A four-state model of the C1–C4 spin correlation in triplet tetramethyleneethane, bounded by hand

Tetramethyleneethane, C₆H₈, is the planar all-trans zigzag CH₂–C(CH₂)–C(CH₂)–CH₂, numbered 1 to 4 in that order, with C5 on C2 and C6 on C3. Its chain bonds lie in the yz plane at ±30° to +y, with the even atoms towards +z, and all its angles are 120°. Its bonds, and their symmetric copies, are C1–C2 = 1.40, C2–C3 = 1.53, C2–C5 = 1.40 and C–H = 1.09 Å. Take the Coulomb Hamiltonian Ĥ of 6 π electrons (38 more are frozen) in 6 orbitals: π₁² π₂² π₃¹ π₄¹ of Hartree–Fock (ROHF) in cc-pVDZ, and the 2 virtual π combinations closest to the STO-3G space. A is the C1–C4 spin correlation, the scalar product of the π spins on the two atoms. Atomic orbitals are the valence STO-3G functions, projected on the active orbitals and Löwdin-orthogonalized.

Keep only the ROHF determinant Φ and the normalized parts π₁ → π₅ of ĤΦ, π₂ → π₃ of AΦ and π₂ → π₆ of ĤΦ. In that order, rounding defines a finite model. With rows separated by semicolons, the energy above Φ's, in 0.01 Eh, is
H = [0, 9, 0, 9; 9, 52, 0, −10; 0, 0, 16, 0; 9, −10, 0, 56],
and A = 0.05807 + 0.001B, with
B = [0, −60, 66, −58; −60, −31, −13, 7; 66, −13, −31, 16; −58, 7, 16, −28].
Enclose ⟨B⟩ in the lowest eigenvector ψ of H, whose eigenvalue is E₀. Bounds are rounded outwards.

The bounds on s² and 2sΔ, and the second proof's energy U, are rounded up before they are used. Widths and the percentage come from the printed numbers.

Without its first row and column, H has Gershgorin discs that start at 52 − 10 = 42, 16 and 56 − 10 = 46. By interlacing, its second eigenvalue is at least β = 16. The discs of B give −184 ≤ B ≤ 184. A trial vector with mean energy U and variance σ² is within an angle of ψ whose sine s obeys s² ≤ σ²/(σ² + (β − U)²). If B has mean b and variance Δ² in it, splitting ψ along and across it gives b − 2sΔ − s²(b + 184) ≤ ⟨B⟩ ≤ b + 2sΔ + s²(184 − b).

Φ itself has U = b = 0, σ² = 9² + 9² = 162 and Δ² = 60² + 66² + 58² = 11320. So s² ≤ 162/(162 + 16²) ≈ 0.388, 2sΔ ≤ 133, and ⟨B⟩ lies in [−205, 205].

First-order perturbation theory gives (1, −9/52, 0/16, −9/56), and 20 times that rounds to v = (20, −3, 0, −3). Then v·v = 418, Hv = (−54, 54, 0, 42) and Bv = (354, −1128, 1311, −1097), so U = −1368/418 ≈ −3.27273, σ² = 7596/418 − U² ≈ 7.4615, b = 13755/418 ≈ 32.907 and Δ² = 4319830/418 − b² ≈ 9252. So s² ≤ 7.4615/(7.4615 + 19.273²) ≈ 0.0197, 2sΔ ≤ 27.1, and ⟨B⟩ lies in [1, 63].

Correcting each entry but the first by its residual over H_ii − U gives (20, −3 − 44.2/55.3, 0/19.3, −3 − 32.2/59.3), and 5 times that rounds to v = (100, −19, 0, −18). Then v·v = 10685, Hv = (−333, 92, 0, 82) and Bv = (2184, −5537, 6559, −5429), so U = −36524/10685 ≈ −3.418250, σ² = 126077/10685 − U² ≈ 0.11501, b = 421325/10685 ≈ 39.431 and Δ² = 107922747/10685 − b² ≈ 8546. So s² ≤ 0.11501/(0.11501 + 19.418²) ≈ 0.000305, 2sΔ ≤ 3.23, and ⟨B⟩ lies in [36.1, 42.8].

A second proof needs no gap. If H + λB − L is positive, its mean in ψ gives λ⟨B⟩ ≥ L − E₀ ≥ L − U, with U = −3.4182 from the last v. Each L is just under the lowest eigenvalue of H + λB, found numerically, at the best of 12 round λ of each sign. For λ = 0.002 and L = −3.3411 that matrix is [3.3411, 8.88, 0.132, 8.884; 8.88, 55.2791, −0.026, −9.986; 0.132, −0.026, 19.2791, 0.032; 8.884, −9.986, 0.032, 59.2851]. Eliminating from the last row up, exactly but shown rounded, leaves [2.00981, 10.37642, 0.1272; 10.37642, 53.59706, −0.02061; 0.1272, −0.02061, 19.27908], then [2.00897, 10.37656; 10.37656, 53.59703], and finally 2.00897 − 10.37656²/53.59703 ≈ 4×10⁻⁵. All pivots are positive, so ⟨B⟩ ≥ (−3.3411 + 3.4182)/0.002 = 38.55.

For λ = −0.002 and L = −3.5024 that matrix is [3.5024, 9.12, −0.132, 9.116; 9.12, 55.5644, 0.026, −10.014; −0.132, 0.026, 19.5644, −0.032; 9.116, −10.014, −0.032, 59.5584]. Eliminating from the last row up, exactly but shown rounded, leaves [2.10711, 10.65274, −0.1271; 10.65274, 53.88067, 0.02062; −0.1271, 0.02062, 19.56438], then [2.10628, 10.65288; 10.65288, 53.88065], and finally 2.10628 − 10.65288²/53.88065 ≈ 7×10⁻⁵. All pivots are positive, so ⟨B⟩ ≤ (−3.5024 + 3.4182)/(−0.002) = 42.1.

The second proof's interval is 1.9 times narrower than the first proof's best. Together they put ⟨B⟩ in [38.55, 42.1], and this model's ⟨A⟩ in [0.09662, 0.10017]. Diagonalization (uncertified) gives E₀ = −3.4205, a second eigenvalue of 16.0 against β = 16, and ⟨B⟩ = 40.321, of whose size the width is 8.8%. With all ³Bu states of these orbitals, ⟨A⟩ would be 0.0650; the bounds cover neither the truncation nor the rounding.